Foreseeing from small pieces where a 2-RDM bound needs help: 10 electrons in 8 orbitals of thioketene with its C1–C2–S angle at 140°

Thioketene (C₂H₂S, SMILES C=C=S, with its heavy atoms numbered from the left), with its C1–C2–S angle set to 140°. It lies in the xy plane. Bond lengths in Å: C1–C2 1.29; C2–S 1.56. We keep 10 electrons in 8 localized RHF/6-31G orbitals, and freeze the other 20. Filled in the mean field: 1 = σ(C1–C2), 2 = s(S), 3 = π(C2–S), 4 = πz(C1–C2), 5 = pz(S). Empty: 6 = π*(C2–S), 7 = πz*(C1–C2), 8 = σ*(C1–C2).

H = Σ h_pq E_pq + ½ Σ (pq|rs)(E_pq E_rs − δ_qr E_ps), where E_pq = a_p†a_q + b_p†b_q, and a and b annihilate up and down electrons. Our bounds are for this finite model, defined by these rounded integrals, with h_pq = h_qp, (pq|rs) = (qp|rs) = (rs|pq) and all others zero. Repulsion integrals under 10 were replaced by their mean field. All energies are in millihartree.
h11 = −4289, h22 = −3635, h33 = −3512, h44 = −3367, h55 = −3353, h66 = −3414, h77 = −3168, h88 = −2878, h12 = 15, h13 = −43, h16 = −55, h18 = 220, h23 = −44, h28 = −7, h36 = −144, h38 = −13, h45 = −172, h47 = 350, h57 = 24, h68 = −71
(11|11) = 760, (11|22) = 209, (11|33) = 329, (11|44) = 526, (11|55) = 250, (11|66) = 438, (11|77) = 510, (11|88) = 689, (22|22) = 565, (22|33) = 380, (22|44) = 204, (22|55) = 448, (22|66) = 336, (22|77) = 239, (22|88) = 208, (33|33) = 410, (33|44) = 295, (33|55) = 368, (33|66) = 406, (33|77) = 320, (33|88) = 322, (44|44) = 467, (44|55) = 244, (44|66) = 364, (44|77) = 461, (44|88) = 513, (55|55) = 448, (55|66) = 334, (55|77) = 275, (55|88) = 248, (66|66) = 472, (66|77) = 392, (66|88) = 427, (77|77) = 479, (77|88) = 516, (88|88) = 680
(13|13) = 15, (14|14) = 70, (16|16) = 33, (17|17) = 27, (18|18) = 142, (23|23) = 50, (25|25) = 83, (26|26) = 40, (27|27) = 11, (35|35) = 18, (36|36) = 123, (38|38) = 10, (45|45) = 12, (46|46) = 10, (47|47) = 135, (48|48) = 30, (56|56) = 10, (57|57) = 36, (67|67) = 15, (68|68) = 28, (78|78) = 42
(11|13) = 14, (11|16) = 29, (11|18) = −17, (11|28) = 11, (11|36) = 130, (11|38) = 12, (11|47) = −20, (11|57) = −71, (22|18) = −24, (22|28) = −15, (22|36) = −106, (22|45) = 10, (22|47) = −43, (22|57) = 74, (22|68) = −12, (33|18) = −52, (33|23) = 11, (33|45) = 23, (33|47) = −70, (33|57) = 15, (44|16) = 13, (44|36) = 91, (44|57) = −63, (55|18) = −26, (55|36) = −60, (55|45) = 17, (55|47) = −48, (55|57) = 56, (55|68) = −12, (66|18) = −82, (66|36) = 74, (66|45) = 26, (66|47) = −91, (66|57) = −13, (77|18) = −14, (77|36) = 90, (77|47) = −18, (77|57) = −57, (88|13) = 11, (88|16) = 21, (88|28) = 10, (88|36) = 124, (88|38) = 10, (88|57) = −73
(13|16) = 21, (13|18) = 11, (13|68) = −17, (14|17) = −10, (14|58) = −10, (14|78) = 50, (16|36) = −10, (16|38) = −13, (16|68) = −26, (17|48) = 27, (18|36) = −38, (18|45) = −27, (18|47) = 106, (23|26) = −44, (25|27) = 29, (35|56) = −11, (36|47) = −34, (36|57) = −47, (38|68) = 15, (45|47) = −37, (46|67) = −11

We want to raise a lower bound on the energy E of the lowest singlet. In a large molecule, trying every condition would be too slow. Can small pieces of it, as in the method of increments, tell us which to add? The variational 2-RDM (two-electron reduced density matrix) lower bound, or bootstrap, is a semidefinite program. Its unknowns are the one- and two-body moments (expectation values), and it minimizes ⟨H⟩ under conditions that the true state meets. The moments that it finds, the minimizer, need not be those of any state. They can be taken real, and averaged over spin rotations and the changes of orbitals' signs that leave H unchanged. We start with the sum rules ⟨N⟩ = 10, ⟨E_pq N⟩ = 10⟨E_pq⟩ and ⟨S²⟩ = 0, and with ⟨O†O⟩ ≥ 0 for every O that removes two electrons (the P condition), adds two (Q) or moves one (G). At each step we try several further conditions, and keep the cheapest that gains at least two thirds as much as the best.

For orbital 1, say, α1 = a1†a1, β1 = b1†b1, α1′ = 1 − α1, n1 = E11, m1 = 2 − n1, S1 is its spin, and s1 and d1 project on single and double occupation. A configuration lists the number of electrons in each orbital. The upper bound comes from a truncated configuration-interaction (CI) trial state, here multireference CISD (up to two electrons moved from 22222000 or 22022200), at −21228.739. Its main configurations, with their weights rounded down, are 22222000 91.8%, 22022200 3.1%, 22202020 2.4%, 22121110 0.65%, 12212011 0.63%, 22122100 0.22%. We build several such states with the help of full CI, which is affordable here, and pick one with a small error. Full CI also guides the search, by showing how much is left to gain. Numbers are computed in floating point unless they are called proved. Proved bounds are rounded outwards. Unproved energies and gains can be off by 1 in their last digit, as we round them so that they add up. Working uses the printed numbers, an expectation value given without working uses the unrounded moments, and a 0 may be a small number rounded.

We group each empty orbital with the filled one with which it has the largest exchange integral (pq|pq), which gives {1,8}, {2}, {3,6}, {4,7} and {5}. A piece is a few of these groups, with the other orbitals frozen at their mean-field occupations. P, Q and G are exact for two electrons or two holes, so the error starts with pairs of groups. We compare them with the lowest singlet of each such piece that has two to four empty orbitals.
piece | filled orbitals | largest integral that excites both | gap
{1,3,6,8} | σ(C1–C2) and π(C2–S) | (18|36) = −38 | 1.136
{1,4,7,8} | σ(C1–C2) and πz(C1–C2) | (18|47) = 106 | 0.887
{3,4,6,7} | π(C2–S) and πz(C1–C2) | (36|47) = −34 | 0.622
If these errors simply added, the whole bound's would be 2.645.

Step 1. P, Q and G give −21237.660, which leaves a gap of 8.921. We show a few of the moments, rounded, in units of 10⁻⁴. We mostly pick ones that differ a lot from the trial state's, or that a test below depends on.
moment | meaning | trial state | minimizer
d8 | σ*(C1–C2) doubly occupied | 23 | 44
m1n6 | holes in σ(C1–C2) times electrons in π*(C2–S) | 41 | 293
m1n8 | holes in σ(C1–C2) times electrons in σ*(C1–C2) | 162 | 258
n6n7 | electrons in π*(C2–S) times electrons in πz*(C1–C2) | 139 | 367
S7·S8 | spin correlation of πz*(C1–C2) and σ*(C1–C2) | −31 | −55
E81² | a pair from σ(C1–C2) to σ*(C1–C2) | −895 | −1115
E81E74 | electrons from σ(C1–C2) to σ*(C1–C2) and from πz(C1–C2) to πz*(C1–C2) | −1409 | −1645
Against the trial state, the minimizer changes the terms of H that move no electrons by +15.54. Among the others, it saves most on moving two electrons from σ(C1–C2) and πz(C1–C2) to πz*(C1–C2) and σ*(C1–C2) (−5.83), then a pair from σ(C1–C2) to σ*(C1–C2) (−3.12), then two electrons from π(C2–S) and pz(S) to π*(C2–S) and πz*(C1–C2) (−2.68).
With K = n6 + n7 + n8 electrons excited, ⟨K(K − 1)⟩/⟨K⟩ would be 1 for double excitations alone. It is 1.06 in the trial state and 1.48 in the minimizer, whose excitations come in larger bunches.

To find the numbered tests, we scan thousands of simple inequalities at the minimizer, and pick a few that it breaks, favouring short ones with a large estimated gain.

(1) The spin of σ*(C1–C2) can't pair fully with σ(C1–C2) and πz*(C1–C2) at once. They have spin j ≤ 1, and its product with a spin ½ is at least −(j + 1)/2. So S8·(S1 + S7) ≥ −s8.
⟨s8 + S1·S8 + S7·S8⟩ = 81 + (−43) + (−55) = −17, which is impossible. The trial state gives 13.8.

(2) X = α6 + α8 − α1′ takes integer values, so X(X − 1) ≥ 0.
⟨½X(X − 1)⟩ = ⟨α1′ − α1′α6 − α1′α8 + α6α8⟩ = 89 − 72 − 79 + 38 = −24, which is impossible. The trial state gives 6.2.

Erdahl's T1 condition is ⟨O†O + OO†⟩ ≥ 0 for any sum O of products of three annihilators. The three-body terms cancel. T2 is like T1, but for products of a creator followed by two annihilators. Braces limit O to some orbitals. Doublet or quartet limits O to that spin. We can ask that a few orbitals have a positive reduced density matrix, with only the electron numbers and spins that the other orbitals can complete. Its higher moments are new unknowns, shared with any other condition on those orbitals.
A condition's cost is its number of Lagrange multipliers: one for an equation or inequality, and r(r + 1)/2 for each spin block with r rows, which makes 6304 for P, Q and G. Its gain is the rise in the bound when we add it and solve again. Its gain in its piece is defined in the same way, for the piece made of its own orbitals, with the conditions kept so far that lie there.
condition | cost | gain in its piece | gain
T1 on {1,3,6,8} | 220 | 1.124 | 1.082
T1 on {3,4,6,7} | 220 | 0.474 | 0.017
quartet T2 on {1,3,6,8} | 300 | 1.124 | 0.693
quartet T2 on {1,4,7,8} | 300 | 0.691 | 0.364
quartet T2 on {3,4,6,7} | 300 | 0.474 | 0.030
density matrix of {1,4,7,8} | 902 | 0.887 | 1.111
We keep T1 on {1,3,6,8}, and the gap falls to 7.839.

Step 2.
moment | meaning | trial state | minimizer
m5 | holes in pz(S) | 100 | 188
m1n6 | holes in σ(C1–C2) times electrons in π*(C2–S) | 41 | 208
m4n8 | holes in πz(C1–C2) times electrons in σ*(C1–C2) | 75 | 173
S4·S8 | spin correlation of πz(C1–C2) and σ*(C1–C2) | 17 | 33
E81E74 | electrons from σ(C1–C2) to σ*(C1–C2) and from πz(C1–C2) to πz*(C1–C2) | −1409 | −1564
⟨K(K − 1)⟩/⟨K⟩ is 1.39, against 1.06 in the trial state.

The negative eigenvalues of the whole T1 matrix, over spin orbitals, add up to −1234 in those units, with most weight on products of the orbitals 178 (8%), 167 (8%), 148 (8%) and 348 (8%). Those of T2 add up to −6577, led by 3†17 (3%), 6†48 (3%), 1†34 (3%) and 4†16 (2%).

(3) This tests the spins and occupations of σ(C1–C2), πz(C1–C2) and σ*(C1–C2) with the T1 operators u = a1a4b8 and v = a1b4a8, writing (u,v) for ⟨u†v + vu†⟩.
(u,u) = ⟨α1α4β8 + α1′α4′β8′⟩ = ⟨β8 + α1′α4′ − α1′β8 − α4′β8⟩ = 81 + 24 − 45 − 54 = 6
(v,v) = ⟨α1β4α8 + α1′β4′α8′⟩ = ⟨α8 + α1′β4′ − α1′α8 − β4′α8⟩ = 81 + 50 − 72 − 54 = 5
(u,v) = ⟨−a4†b8†b4a8⟩ = 22
For O = u − v, (O,O) = 6 + 5 − 2(22) = −33, which is impossible. The trial state gives 11.9.

(4) The spin of πz(C1–C2) can couple to σ*(C1–C2) only while that holds one electron, and S4·S8 is −¾ in a singlet and ¼ in a triplet. So S4·S8 ≤ ¼ s8.
⟨¼ s8 − S4·S8⟩ = ¼(76) − 33 = −14, which is impossible. The trial state gives 4.3.

T2′ extends T2 by letting each of its two squares add its own single annihilators, on any of the same orbitals, to O.
condition | cost | gain in its piece | gain
T1 on {1,4,7,8} | 220 | 0.691 | 0.371
quartet T2 on {1,3,6,8} | 300 | 0.000 | 0.319
quartet T2 on {1,4,7,8} | 300 | 0.691 | 0.218
quartet T2 on {3,4,6,7} | 300 | 0.474 | 0.001
T1 on {1,2,4,7,8} | 875 | 0.678 | 0.393
density matrix of {1,4,7,8} | 902 | 0.887 | 0.877
quartet T2 on {1,2,4,7,8} | 1275 | 0.688 | 0.242
T2′ on {1,3,6,8} | 2928 | 0.012 | 0.583
T2′ on {3,4,6,7} | 2928 | 0.583 | 0.081
We keep the density matrix of {1,4,7,8}, and the gap falls to 6.962.

Step 3.
moment | meaning | trial state | minimizer
m5 | holes in pz(S) | 100 | 182
n6 | electrons in π*(C2–S) | 813 | 956
m1n7 | holes in σ(C1–C2) times electrons in πz*(C1–C2) | 73 | 126
m1n8 | holes in σ(C1–C2) times electrons in σ*(C1–C2) | 162 | 213
E81E74 | electrons from σ(C1–C2) to σ*(C1–C2) and from πz(C1–C2) to πz*(C1–C2) | −1409 | −1560
⟨K(K − 1)⟩/⟨K⟩ is 1.31, against 1.06 in the trial state.

(5) This tests the amplitude for moving an electron from σ(C1–C2) to π(C2–S) with the T1 operators u = a1a7a8 and v = a3a7a8.
(u,u) = ⟨α1α7α8 + α1′α7′α8′⟩ = ⟨α1′ − α1′α7 − α1′α8 + α7α8⟩ = 84 − 24 − 68 + 10 = 2
(v,v) = ⟨α3α7α8 + α3′α7′α8′⟩ = ⟨α3′ − α3′α7 − α3′α8 + α7α8⟩ = 439 − 47 − 17 + 10 = 385
(u,v) = ⟨−a3†a1 + a3†a1α7 + a3†a1α8⟩ = −63 + (−2) + 6 = −59
For O = 8u + v, (O,O) = 64(2) + 385 + 16(−59) = −431, which is impossible. The trial state gives 264.

From here on, if no candidate gains much, we also try T2′ on one or two pieces of three groups, which we pick by an estimate on the whole molecule.
condition | cost | gain in its piece | gain
T1 on {1,4,7,8} | 220 | 0.000 | 0.000
T1 on {3,4,6,7} | 220 | 0.474 | 0.021
quartet T2 on {1,3,6,8} | 300 | 0.000 | 0.144
T1 on {1,2,3,6,8} | 875 | 0.066 | 0.053
quartet T2 on {1,3,5,6,8} | 1275 | 0.077 | 0.224
T2′ on {1,3,6,8} | 2928 | 0.012 | 0.346
T2′ on {1,4,5,7,8} | 10455 | 0.090 | 0.639
T2′ on {1,3,4,6,7,8} | 30201 | 2.276 | 2.950
The last addition has cut the gain of T1 on {1,4,7,8} from 0.371 to 0.000. We keep T2′ on {1,3,4,6,7,8}, and the gap falls to 4.012.

Step 4.
moment | meaning | trial state | minimizer
m4 | holes in πz(C1–C2) | 598 | 675
m5 | holes in pz(S) | 100 | 157
n7 | electrons in πz*(C1–C2) | 694 | 803
E74² | a pair from πz(C1–C2) to πz*(C1–C2) | −3079 | −3254
E81E74 | electrons from σ(C1–C2) to σ*(C1–C2) and from πz(C1–C2) to πz*(C1–C2) | −1409 | −1504
Against the trial state, the minimizer changes the terms of H that move no electrons by +10.05. Among the others, it saves most on moving a pair from πz(C1–C2) to πz*(C1–C2) (−2.37), then two electrons from σ(C1–C2) and πz(C1–C2) to πz*(C1–C2) and σ*(C1–C2) (−2.02), then two electrons from π(C2–S) and pz(S) to π*(C2–S) and πz*(C1–C2) (−1.57).

The negative eigenvalues of T1 add up to −184, led by 477 (15%), 478 (11%), 366 (9%) and 566 (7%). Those of T2 add up to −1033, led by 6†47 (5%), 4†47 (4%), 4†56 (4%) and 3†36 (3%).

condition | cost | gain in its piece | gain
quartet T2 on {1,4,7,8} | 300 | 0.000 | 0.000
quartet T2 on {3,4,6,7} | 300 | 0.474 | 0.000
T1 on {1,3,5,6,8} | 875 | 0.044 | 0.000
T1 on {3,4,5,6,7} | 875 | 0.517 | 0.067
density matrix of {1,3,6,8} | 902 | 0.012 | 0.111
T2′ on {1,4,5,7,8} | 10455 | 0.090 | 0.361
We keep T2′ on {1,4,5,7,8}, and the gap falls to 3.651.

In one more step we solve with 8 conditions, but the one that we would keep narrows the gap by only 2%. We stop without it.

At two of the four steps, a condition with the largest gain in its piece also gained most in the whole. These four additions cost 41778. Leaving out each addition in turn would lose 0.008, 0.000, 2.672 and 0.361. So the density matrix of {1,4,7,8} could now be dropped. For comparison, P, Q and G would leave 4.596 with all of T1 at a cost of 15792, or 2.279 with all of T2′ at a cost of 164856.

For the conditions that we kept, the Lagrange multipliers write H as a constant plus terms with nonnegative expectation values (a sum-of-squares certificate, too long to print). Rounding them and the trial state, checking in exact arithmetic and rounding the result outwards proves −21232.391 ≤ E ≤ −21228.739.
Evaluating the certificate in the trial state shows where the remaining gap is, rounded so as to add up: 0.041 in P, 0.430 in Q, 1.664 in G, 0.011 in T1 on {1,3,6,8}, 1.114 in T2′ on {1,3,4,6,7,8} and 0.391 in T2′ on {1,4,5,7,8}. The other condition has under 0.001. Full CI gives −21230.791, so 2.052 of the gap is the trial state's own error.